Band bottom of a body-centred tetragonal array of quantum dots with space group I4/mmm

A particle in the infinite continuum has H = −∇²/(4π²) + V. The cell is spanned by perpendicular vectors of lengths 1, 1 and 0.8, with the extra translation (1/2, 1/2, 1/2). With centres in fractional coordinates, V = −2 in a ball of radius 0.31 centred at (0, 0, 0); and V = 0 elsewhere. Bound its least energy E₀.

Bounds are rounded outwards (lower ones down, upper ones up), and each term in a sum's upper bound is rounded up. Percentage widths come from the printed numbers.

The balls fill f = 2×(4π/3)×0.31³/0.8 ≈ 0.31197062 of the cell. So ⟨V⟩ ≈ −0.62394124, its variance is σ² ≈ 0.8585798, and −2 ≤ E₀ ≤ −0.623. Wave vectors are listed in the reciprocal basis, so exp(2πi G·r) is periodic for integers G = (h, j, l) with h + j + l even, and |G|² = h² + j² + 1.5625l². The ground state is periodic, and every wave but the constant has kinetic energy t = |G|² ≥ 2. Temple's bound is ⟨V⟩ − σ²/(2 − 2 − ⟨V⟩) ≥ −2.00, no better than min V. Capping all those t at 2 lowers H to 2 + V minus 2 times the projector on the constant. So E is a lower bound if 2 + V − E is positive, with harmonic mean at least 2. At E = −1.118 that mean is 1/(0.31197062/1.118 + 0.68802938/3.118) ≈ 2.0012.

The Fourier coefficients are V(G) = V f F S, where F = 3(sin x − x cos x)/x³ at x = 2π|G| × radius, and S is the mean of exp(−2πi G·r) over the centres. Let w sum |V(G)|² over a set of equivalent G, so that by Parseval the w total σ². Off the constant, H ≥ t − 2, so by the Schur complement any E below 0 with Σ w/(t − 2 − E) ≤ ⟨V⟩ − E is a lower bound. Try E = −1.095, with F and w calculated from unrounded values:

G | count | t | x | F | S | w | w/(t − 0.905) ≤
(1, 1, 0) | 4 | 2 | 2.75 | 0.420 | 1 | 0.27509 | 0.2513
(1, 0, 1) | 8 | 2.5625 | 3.12 | 0.311 | 1 | 0.30091 | 0.1816
(2, 0, 0) | 4 | 4 | 3.90 | 0.109 | 1 | 0.01863 | 0.0061
(0, 0, 2) | 2 | 6.25 | 4.87 | −0.045 | 1 | 0.001609 | 0.0004
(2, 1, 1) | 16 | 6.5625 | 4.99 | −0.056 | 1 | 0.01968 | 0.0035
(2, 2, 0) | 4 | 8 | 5.51 | −0.083 | 1 | 0.01079 | 0.0016
(1, 1, 2) | 8 | 8.25 | 5.59 | −0.085 | 1 | 0.02245 | 0.0031
(3, 1, 0) | 8 | 10 | 6.16 | −0.080 | 1 | 0.01996 | 0.0022

The remaining 0.189, or 22% of σ², has t ≥ 10.25 and adds at most 0.0203. The total, 0.4701, is under ⟨V⟩ − E ≥ 0.4710, so E₀ ≥ −1.095, which beats −1.118.

In real space, cut out a ball of radius 0.4 around each dot, with a free (Neumann) wall, which can only lower the energy. These don't overlap, and H ≥ 0 between them. At E = −1.14 the radial solution sin(qr)/r has q ≈ 5.827, no node, and u′/u ≈ −4.62 at r = 0.31. The outer solution, with decay rate 6.709 and no slope at the wall, has the lower value −4.63 there. Joined, they make a positive u with Hu ≥ Eu, so E₀ ≥ −1.14, which is no better than −1.095.

Now keep all waves below t = Λ, and write [g] for a function's matrix in them. Schur's bound subtracts ([V²] − [V]²)/(Λ − 2 − E) from [V]. Capping the kinetic energy at Λ replaces [V] by [1/(Λ + V − E)]⁻¹ − Λ + E, since a positive g is at least [1/g]⁻¹. Either way, E is a lower bound if t plus that matrix has no eigenvalue below E.

waves | Λ | Ritz (upper) | Schur | capped | width/(⟨V⟩ − E₀) | time
1 | 2 | −0.62 | −1.29 | −1.12 | 150% | 3 ms
17 | 6.25 | −0.945 | −0.989 | −0.983 | 11% | 3 ms
47 | 10 | −0.947 | −0.972 | −0.969 | 6.6% | 5 ms
167 | 22.25 | −0.9542 | −0.9608 | −0.9605 | 1.9% | 29 ms
369 | 38.6 | −0.9554 | −0.9583 | −0.9583 | 0.87% | 0.2 s
995 | 72 | −0.95624 | −0.95722 | −0.95720 | 0.29% | 2.2 s

So −0.95720 ≤ E₀ ≤ −0.95624. From 167 waves on, the width falls about as Λ^−1.6. The Ritz state has kinetic energy 0.35, and 65% of its weight in the balls, which fill 31%.

Second-order perturbation theory has Σw/t ≈ 0.13755 + 0.11743 + 0.00466 + 0.00026 + 0.00300 + 0.00135 + 0.00272 + 0.00200, plus at most 0.0185. Its energy, in [−0.912, −0.892], is provably too high.

At other strengths:

V scaled by | ⟨V⟩ | capped, one wave | E₀ from 369 waves
−1 | 0.624 | 0.341 | [0.4202, 0.4225]
0.25 | −0.156 | −0.186 | [−0.1746, −0.1743]
1 | −0.624 | −1.118 | [−0.9583, −0.9554]
4 | −2.496 | −6.741 | [−6.192, −6.174]